Three-spin clusters in a Heisenberg magnet on a graph of six sites and eight bonds

Site i has spin sᵢ and spin vector Sᵢ (ħ = 1). Enclose the lowest eigenvalue E₀ of
  (a) H = S₁·S₂ + S₂·S₃ + S₂·S₄ + S₃·S₄ + S₃·S₅ + S₄·S₅ + S₄·S₆ + S₅·S₆, with all spins 1/2
  (b) H = 6S₁·S₂ + 3S₂·S₃ + 3S₂·S₄ + 2S₃·S₄ + 2S₃·S₅ + 3S₄·S₅ + 2S₄·S₆ + 6S₅·S₆, with all spins 1/2
  (c) H = 2S₁·S₂ + 2S₂·S₃ + S₂·S₄ + 3S₃·S₄ + 2S₃·S₅ + 3S₄·S₅ + 3S₄·S₆ + 2S₅·S₆, with all spins 1/2

Bounds are rounded outwards (lower ones down, upper ones up). Percentages come from the rounded numbers as printed.

(a) Giving each term its own lowest eigenvalue, E₀ ≥ −6. On the doublets of three spins ½, the swaps 2Sᵢ·Sⱼ + ½ act as reflections in mirrors 60° apart. So a cluster with couplings u, v, w has the levels −(u + v + w)/4 ± R/2, with R² = u² + v² + w² − uv − uw − vw, and a quartet at (u + v + w)/4. Split H into these parts:
  (1/3)S₁·S₂ + (1/6)S₂·S₃ has R² = 1/9 + 1/36 − 1/18 = 1/12, minimum −1/8 − √3/12
  (2/3)S₁·S₂ + (1/3)S₂·S₄ has R² = 4/9 + 1/9 − 2/9 = 1/3, minimum −1/4 − √3/6
  (2/3)S₂·S₃ + (2/3)S₂·S₄ + (2/3)S₃·S₄ has R² = 4/9 + 4/9 + 4/9 − 4/9 − 4/9 − 4/9 = 0, minimum −1/2
  (1/6)S₂·S₃ + (1/3)S₃·S₅ has R² = 1/36 + 1/9 − 1/18 = 1/12, minimum −1/8 − √3/12
  (1/3)S₃·S₄ + (2/3)S₃·S₅ has R² = 1/9 + 4/9 − 2/9 = 1/3, minimum −1/4 − √3/6
  S₄·S₅ + S₄·S₆ + S₅·S₆ has R² = 1 + 1 + 1 − 1 − 1 − 1 = 0, minimum −3/4
The shared terms add up: 1/3 + 2/3 = 1 for S₁·S₂, S₂·S₄, S₃·S₅; 1/6 + 2/3 + 1/6 = 1 for S₂·S₃; 2/3 + 1/3 = 1 for S₃·S₄. So E₀ ≥ −2 − √3/2 ≥ −2.8661.

For an upper bound, take 3a + 3b − c, where a = (1,2)(3,4)(5,6), b = (1,2)(3,5)(4,6), c = (1,6)(2,3)(4,5) are products of singlets (↑↓ − ↓↑)/√2. Between two of them, Sᵢ·Sⱼ is −3/4 or 3/4 times the overlap if their bonds link i to j in an odd or even number of steps, and otherwise 0. So
  ⟨a|H|a⟩ = (3/4)(−1 − 1 − 1) = −9/4
  ⟨a|b⟩ = 1/2, ⟨a|H|b⟩ = (3/8)(−1 − 1 − 1 + 1 − 1 − 1) = −3/2
  ⟨a|c⟩ = 1/4, ⟨a|H|c⟩ = (3/16)(−1 − 1 + 1 − 1 + 1 − 1 + 1 − 1) = −3/8
  ⟨b|H|b⟩ = (3/4)(−1 − 1 − 1) = −9/4
  ⟨b|c⟩ = −1/4, ⟨b|H|c⟩ = (−3/16)(−1 − 1 − 1 + 1 − 1 − 1 − 1 + 1) = 3/4
  ⟨c|H|c⟩ = (3/4)(−1 − 1) = −3/2
and ⟨H⟩ = [9·(−9/4) + 18·(−3/2) − 6·(−3/8) + 9·(−9/4) − 6·(3/4) − 3/2]/[9 + 18·(1/2) − 6·(1/4) + 9 − 6·(−1/4) + 1] = −285/112 ≤ −2.5446.

Hence −2.8661 ≤ E₀ ≤ −2.5446, a gap of 13% of the trial energy's depth below the spectrum's mean (at 0). Numerically (uncertified) E₀ ≈ −2.5781, so the lower bound has 90% of the slack.

(b) Term by term, E₀ ≥ −81/4. Split H into these parts:
  3S₁·S₂ + (3/2)S₂·S₃ has R² = 9 + 9/4 − 9/2 = 27/4, minimum −9/8 − 3√3/4
  3S₁·S₂ + (3/2)S₂·S₄ has R² = 27/4, minimum −9/8 − 3√3/4
  (3/2)S₂·S₃ + (3/2)S₂·S₄ + (3/2)S₃·S₄ has R² = 9/4 + 9/4 + 9/4 − 9/4 − 9/4 − 9/4 = 0, minimum −9/8
  (1/2)S₃·S₄ + (1/2)S₃·S₅ + (1/2)S₄·S₅ has R² = 1/4 + 1/4 + 1/4 − 1/4 − 1/4 − 1/4 = 0, minimum −3/8
  (3/2)S₃·S₅ + 3S₅·S₆ has R² = 9/4 + 9 − 9/2 = 27/4, minimum −9/8 − 3√3/4
  (5/2)S₄·S₅ + 2S₄·S₆ + 3S₅·S₆ has R² = 25/4 + 4 + 9 − 5 − 15/2 − 6 = 3/4, minimum −15/8 − √3/4
Here 3 + 3 = 6 for S₁·S₂, S₅·S₆; 3/2 + 3/2 = 3 for S₂·S₃, S₂·S₄; 3/2 + 1/2 = 2 for S₃·S₄; 1/2 + 3/2 = 2 for S₃·S₅; 1/2 + 5/2 = 3 for S₄·S₅. So E₀ ≥ −27/4 − 5√3/2 ≥ −11.0802.

For an upper bound, take 5a + b, where a = (1,2)(3,4)(5,6), b = (1,2)(3,5)(4,6). So
  ⟨a|H|a⟩ = (3/4)(−6 − 2 − 6) = −21/2
  ⟨a|b⟩ = 1/2, ⟨a|H|b⟩ = (3/8)(−6 − 2 − 2 + 3 − 2 − 6) = −45/8
  ⟨b|H|b⟩ = (3/4)(−6 − 2 − 2) = −15/2
and ⟨H⟩ = [25·(−21/2) + 10·(−45/8) − 15/2]/[25 + 10·(1/2) + 1] = −1305/124 ≤ −10.5241.

Hence −11.0802 ≤ E₀ ≤ −10.5241, a gap of 5.3% of the trial energy's depth below the spectrum's mean (at 0). Numerically E₀ ≈ −10.5455, so the lower bound has 96% of the slack.

(c) Term by term, E₀ ≥ −27/2. Split H into these parts:
  2S₁·S₂ + S₂·S₃ has R² = 4 + 1 − 2 = 3, minimum −3/4 − √3/2
  S₂·S₃ + S₂·S₄ + S₃·S₄ has R² = 0, minimum −3/4
  (3/2)S₃·S₄ + 2S₃·S₅ + S₄·S₅ has R² = 9/4 + 4 + 1 − 3 − 3/2 − 2 = 3/4, minimum −9/8 − √3/4
  (1/2)S₃·S₄ + S₄·S₆ has R² = 1/4 + 1 − 1/2 = 3/4, minimum −3/8 − √3/4
  2S₄·S₅ + 2S₄·S₆ + 2S₅·S₆ has R² = 4 + 4 + 4 − 4 − 4 − 4 = 0, minimum −3/2
Here 1 + 1 = 2 for S₂·S₃; 1 + 3/2 + 1/2 = 3 for S₃·S₄; 1 + 2 = 3 for S₄·S₅, S₄·S₆. So E₀ ≥ −9/2 − √3 ≥ −6.2321.

For an upper bound, take 2a + 2b − c, where a = (1,2)(3,4)(5,6), b = (1,2)(3,5)(4,6), c = (1,5)(2,3)(4,6). So
  ⟨a|H|a⟩ = (3/4)(−2 − 3 − 2) = −21/4
  ⟨a|b⟩ = 1/2, ⟨a|H|b⟩ = (3/8)(−2 − 3 − 2 + 3 − 3 − 2) = −27/8
  ⟨a|c⟩ = −1/4, ⟨a|H|c⟩ = (−3/16)(−2 − 2 + 1 − 3 − 2 + 3 − 3 − 2) = 15/8
  ⟨b|H|b⟩ = (3/4)(−2 − 2 − 3) = −21/4
  ⟨b|c⟩ = −1/2, ⟨b|H|c⟩ = (−3/8)(−2 − 2 − 2 − 3) = 27/8
  ⟨c|H|c⟩ = (3/4)(−2 − 3) = −15/4
and ⟨H⟩ = [4·(−21/4) + 8·(−27/8) − 4·(15/8) + 4·(−21/4) − 4·(27/8) − 15/4]/[4 + 8·(1/2) − 4·(−1/4) + 4 − 4·(−1/2) + 1] = −375/64 ≤ −5.8593.

Hence −6.2321 ≤ E₀ ≤ −5.8593, a gap of 6.4% of the trial energy's depth below the spectrum's mean (at 0). Numerically E₀ ≈ −5.8661, so the lower bound has 98% of the slack.